Casimir bounds for a Heisenberg magnet on a strip of six triangles

Site i has spin sᵢ and spin vector Sᵢ (ħ = 1). Enclose the lowest eigenvalue E₀ of
  (a) H = S₁·S₂ + S₁·S₃ + S₂·S₃ + S₂·S₄ + S₃·S₄ + S₃·S₅ + S₄·S₅ + S₄·S₆ + S₅·S₆ + S₅·S₇ + S₆·S₇ + S₆·S₈ + S₇·S₈, with all spins 1/2
  (b) H = 3S₁·S₂ + 3S₁·S₃ + S₂·S₃ + S₂·S₄ + 2S₃·S₄ + S₃·S₅ + 2S₄·S₅ + S₄·S₆ + 2S₅·S₆ + S₅·S₇ + S₆·S₇ + 3S₆·S₈ + 3S₇·S₈, with spin 1 on sites 1, 3, 4, 5, 6 and 8; 1/2 on sites 2 and 7

Bounds are rounded outwards (lower ones down, upper ones up). Percentages come from the rounded numbers as printed.

(a) Giving each term its own lowest eigenvalue, E₀ ≥ −39/4. Larger blocks can do better, and the addition of angular momenta solves some of them.

If the spins of two groups of sites add up to p ≥ q, the scalar product of their spin vectors is at least −q(p + 1). Allowing stars (a site with some of its neighbours), write H as the sum of the left sides in
  (1/2)S₁·(S₂ + S₃) ≥ −(1/2)·(1/2)·2 = −1/2
  (1/2)S₂·(S₁ + S₃ + S₄) ≥ −(1/2)·(1/2)·(5/2) = −5/8
  (1/2)S₃·(S₁ + S₂ + S₄ + S₅) ≥ −(1/2)·(1/2)·3 = −3/4
  (1/2)S₄·(S₂ + S₃ + S₅ + S₆) ≥ −3/4
  (1/2)S₅·(S₃ + S₄ + S₆ + S₇) ≥ −3/4
  (1/2)S₆·(S₄ + S₅ + S₇ + S₈) ≥ −3/4
  (1/2)S₇·(S₅ + S₆ + S₈) ≥ −5/8
  (1/2)S₈·(S₆ + S₇) ≥ −1/2
The shared terms add up: 1/2 + 1/2 = 1 for S₁·S₂, S₁·S₃, S₂·S₃, S₂·S₄, S₃·S₄, S₃·S₅, S₄·S₅, S₄·S₆, S₅·S₆, S₅·S₇, S₆·S₇, S₆·S₈, S₇·S₈. So E₀ ≥ −21/4 = −5.25.

Over all pairs of a group with total spin S, Σ Sᵢ·Sⱼ = [S(S+1) − Σ sᵢ(sᵢ+1)]/2. Allowing fully connected groups, write H as the sum of the left sides in
  S₄·(S₂ + S₃ + S₆) ≥ −(1/2)·(5/2) = −5/4
  S₅·(S₃ + S₄ + S₆ + S₇) ≥ −(1/2)·3 = −3/2
  S₁·S₂ + S₁·S₃ + S₂·S₃ ≥ (3/4 − 3·(3/4))/2 = −3/4
  S₆·S₇ + S₆·S₈ + S₇·S₈ ≥ −3/4
So E₀ ≥ −17/4 = −4.25. Allowing bipartite blocks (two groups with every bond between them) gains nothing.

For an upper bound, take 2a + 2b − c + d, where a = (1,2)(3,4)(5,6)(7,8), b = (1,3)(2,4)(5,7)(6,8), c = (1,4)(2,3)(5,8)(6,7), d = (1,2)(3,5)(4,6)(7,8) are products of singlets (↑↓ − ↓↑)/√2. Between two of them, Sᵢ·Sⱼ is −3/4 or 3/4 times the overlap if their bonds link i to j in an odd or even number of steps, and otherwise 0. So
  ⟨a|H|a⟩ = (3/4)(−1 − 1 − 1 − 1) = −3
  ⟨a|b⟩ = 1/4, ⟨a|H|b⟩ = (3/16)(−1 − 1 + 1 − 1 − 1 − 1 − 1 + 1 − 1 − 1) = −9/8
  ⟨a|c⟩ = 1/4, ⟨a|H|c⟩ = (3/16)(−1 + 1 − 1 + 1 − 1 − 1 + 1 − 1 + 1 − 1) = −3/8
  ⟨a|d⟩ = 1/2, ⟨a|H|d⟩ = (3/8)(−1 − 1 − 1 + 1 − 1 − 1 − 1) = −15/8
  ⟨b|H|b⟩ = (3/4)(−1 − 1 − 1 − 1) = −3
  ⟨b|c⟩ = 1/4, ⟨b|H|c⟩ = (3/16)(1 − 1 − 1 − 1 + 1 + 1 − 1 − 1 − 1 + 1) = −3/8
  ⟨b|d⟩ = 1/8, ⟨b|H|d⟩ = (3/32)(−1 − 1 + 1 − 1 − 1 − 1 + 1 − 1 − 1 − 1 + 1 − 1 − 1) = −21/32
  ⟨c|H|c⟩ = (3/4)(−1 − 1) = −3/2
  ⟨c|d⟩ = 1/8, ⟨c|H|d⟩ = (3/32)(−1 + 1 − 1 + 1 − 1 − 1 + 1 − 1 − 1 + 1 − 1 + 1 − 1) = −9/32
  ⟨d|H|d⟩ = (3/4)(−1 − 1 − 1 − 1) = −3
and ⟨H⟩ = [4·(−3) + 8·(−9/8) − 4·(−3/8) + 4·(−15/8) + 4·(−3) − 4·(−3/8) + 4·(−21/32) − 3/2 − 2·(−9/32) − 3]/[4 + 8·(1/4) − 4·(1/4) + 4·(1/2) + 4 − 4·(1/4) + 4·(1/8) + 1 − 2·(1/8) + 1] = −705/196 ≤ −3.5969.

Hence −4.25 ≤ E₀ ≤ −3.5969, a gap of 18% of the trial energy's depth below the spectrum's mean (at 0). Numerically (uncertified) E₀ ≈ −3.6815, so the lower bound has 87% of the slack.

(b) Term by term, E₀ ≥ −38.

Allowing stars, write H as the sum of the left sides in
  S₁·S₂ ≥ −(1/2)·2 = −1
  S₇·S₈ ≥ −1
  2S₁·(S₂ + S₃) ≥ −2·1·(5/2) = −5
  S₃·(S₁ + S₂ + S₄ + S₅) ≥ −1·(9/2) = −9/2
  S₄·(S₂ + S₃ + S₅ + S₆) ≥ −9/2
  S₅·(S₄ + S₆ + S₇) ≥ −1·(7/2) = −7/2
  S₆·(S₅ + S₇ + S₈) ≥ −7/2
  2S₈·(S₆ + S₇) ≥ −5
Here 1 + 2 = 3 for S₁·S₂, S₇·S₈, S₆·S₈; 2 + 1 = 3 for S₁·S₃; 1 + 1 = 2 for S₃·S₄, S₄·S₅, S₅·S₆. So E₀ ≥ −28.

Allowing fully connected groups, write H as the sum of the left sides in
  S₁·(S₂ + S₃) ≥ −1·(5/2) = −5/2
  S₂·(S₁ + S₄) ≥ −3/2
  S₃·(S₁ + S₄) ≥ −1·3 = −3
  S₆·(S₅ + S₈) ≥ −3
  S₇·(S₅ + S₈) ≥ −3/2
  S₈·(S₆ + S₇) ≥ −5/2
  S₁·S₂ + S₁·S₃ + S₂·S₃ ≥ (3/4 − 2·2 − 3/4)/2 = −2
  S₃·S₄ + S₃·S₅ + S₄·S₅ ≥ (0 − 3·2)/2 = −3
  S₄·S₅ + S₄·S₆ + S₅·S₆ ≥ −3
  S₆·S₇ + S₆·S₈ + S₇·S₈ ≥ −2
Here 1 + 1 + 1 = 3 for S₁·S₂, S₁·S₃, S₆·S₈, S₇·S₈; 1 + 1 = 2 for S₃·S₄, S₅·S₆, S₄·S₅. So E₀ ≥ −24. Allowing bipartite blocks gains nothing.

For an upper bound, take the state with
  S₁ + S₄ (spin 2) and S₂ + S₃ (spin 3/2) coupled to spin 1/2 up, with scalar product −9/2 and ⟨S₁ᶻ⟩ = ⟨S₄ᶻ⟩ = 1/2, ⟨S₂ᶻ⟩ = −1/6, ⟨S₃ᶻ⟩ = −1/3
  S₅ + S₈ (spin 2) and S₆ + S₇ (spin 3/2) coupled to spin 1/2 down, with scalar product −9/2 and ⟨S₅ᶻ⟩ = ⟨S₈ᶻ⟩ = −1/2, ⟨S₆ᶻ⟩ = 1/3, ⟨S₇ᶻ⟩ = 1/6
In a group of sites at its largest spin p, Sᵢ acts as sᵢ/p times the group's spin, and an inner bond gives sᵢsⱼ. The moments follow from a rule: if spins p and q are coupled to total spin S with Sᶻ = S, the first has the mean z component [S(S+1) + p(p+1) − q(q+1)]/(2S + 2). A bond between separate factors of the state gives ⟨Sᵢᶻ⟩⟨Sⱼᶻ⟩. This gives ⟨H⟩ = 3·(−3/4) + 3·(−3/2) + 1/2 − 3/4 + 2·(−3/2) + (−1/3)·(−1/2) + 2·(1/2)·(−1/2) + (1/2)·(1/3) + 2·(−3/2) − 3/4 + 1/2 + 3·(−3/2) + 3·(−3/4) = −121/6 ≤ −20.1666.

Hence −24 ≤ E₀ ≤ −20.1666, a gap of 19% of the trial energy's depth below the spectrum's mean (at 0). Numerically E₀ ≈ −21.7121, so the lower bound has 60% of the slack.